Ground-state energy of soft matter in the plane with the soft-core repulsion 1/(1 + (r/0.7)¹²)

Identical classical particles lie in the plane at mean density 1, with the pair energy v(r) = 1/(1 + (r/0.7)¹²). They may coincide. Bound e₀, the infimum of the energy per particle e over all periodic configurations, with any cell and any number of particles in it.

Bounds are rounded outwards (lower ones down, upper ones up). Unless stated otherwise, gaps come from the printed bounds, and shares of the gap are rounded so that they add up.

Poisson summation gives, for any smooth and rapidly falling radial h,
e = [ĥ(0) − h(0)]/2 + ½ Σ n (v − h)(r) + ½ Σ m ĥ(k),
where n is the mean number of partners at distance r, m ≥ 0 is the Bragg intensity at |k| > 0 (1 for each reciprocal vector of a lattice), and transforms use exp(−2πik·x). The first term is Cohn and Kumar's bound if h ≤ v and ĥ ≥ 0. Numerically v̂(0) = 1.612, and v̂ dips to −0.16 at k = 1.13, so h = v isn't allowed. The triangular crystal has its first Bragg shell at 1.075, and putting that at the dip would take (1.075/1.13)² = 0.91 particles per site.

The best trial crystal from a wider scan, and four of its rivals, with each pair on a site costing v(0) = 1. Both v and e use the unrounded r, and e covers all shells, with the tail bounded.
crystal | per site | first three r (n) on other sites | v(r) | e, at most
triangular | 1 | 1.075 (6), 1.861 (6), 2.149 (6) | 0.00581, 8.01×10⁻⁶, 1.43×10⁻⁶ | 0.0174448340
square | 1 | 1 (4), 1.414 (4), 2 (4) | 0.0137, 0.000216, 3.38×10⁻⁶ | 0.0278
kagome | 1 | 0.931 (4), 1.612 (4), 1.861 (6) | 0.0318, 4.50×10⁻⁵, 8.01×10⁻⁶ | 0.0637
triangular | 2 | 1.52 (12), 2.632 (12), 3.039 (12) | 9.12×10⁻⁵, 1.25×10⁻⁷, 2.2×10⁻⁸ | 0.501
square | 2 | 1.414 (8), 2 (8), 2.828 (8) | 0.000216, 3.38×10⁻⁶, 5.3×10⁻⁸ | 0.501

A certificate of degree 3. With x = πr² and y = πk², the transform takes x, x², x³ times e⁻ˣ to 1 − y, 2 − 4y + y², 6 − 18y + 9y² − y³ times e⁻ʸ. So
h = (0.163 + 0.0297x + 0.0288x² − 0.00906x³) e⁻ˣ has
ĥ = (0.19594 + 0.01818y − 0.05274y² + 0.00906y³) e⁻ʸ.
Interval arithmetic proves h ≤ v and ĥ ≥ 0. It's nearly tight at r = 1.08 (v = 0.005467, h = 0.005451) and k = 1.08 (ĥ = 4.4×10⁻⁶). With ĥ(0) = 0.19594 it gives e₀ ≥ 0.01647.

Higher degrees, verified in the same way, with the best of five widths. Gaps are relative to the upper bound. The shells (uncertified) are the first with a weight over 0.001 in the relaxed optimum, the cheapest n, m ≥ 0 that obey Poisson's formula to that degree. No configuration need have them.
degree | x/πr² | r (n) | k (m) | lower bound | gap | seconds (for that width)
3 | 1 | 1.083 (6.26) | 1.083 (6.26) | 0.016515 | 5.3% | 0.05
7 | 1 | 1.075 (6.03), 1.92 (9.31) | 1.075 (6.03), 1.92 (9.31) | 0.0173493 | 0.55% | 0.07
15 | 1 | 1.075 (6), 1.862 (6.07), 2.153 (5.97) | 1.075 (6), 1.862 (6.07) | 0.01744343 | 0.0080% | 0.1
27 | 0.8 | 1.075 (6), 1.861 (6), 2.149 (6) | 1.075 (6), 1.861 (6) | 0.0174448322 | 1.0×10⁻⁵% | 0.3
So 0.0174448322 ≤ e₀ ≤ 0.0174448340.

The gap, from unrounded values, shell by shell in the best trial state:
shell | n or m | share of gap
r = 1.075 | 6 | 3.0%
r = 1.861 | 6 | 2.4%
r = 2.149 | 6 | 2.2%
k = 1.075 | 6 | 3.6%
k = 1.861 | 6 | 2.6%
k = 2.149 | 6 | 2.4%
Farther shells supply 83.8%.

The last h also proves e₀ ≥ 0.10406367586ρ − 0.08661884366 at every density ρ.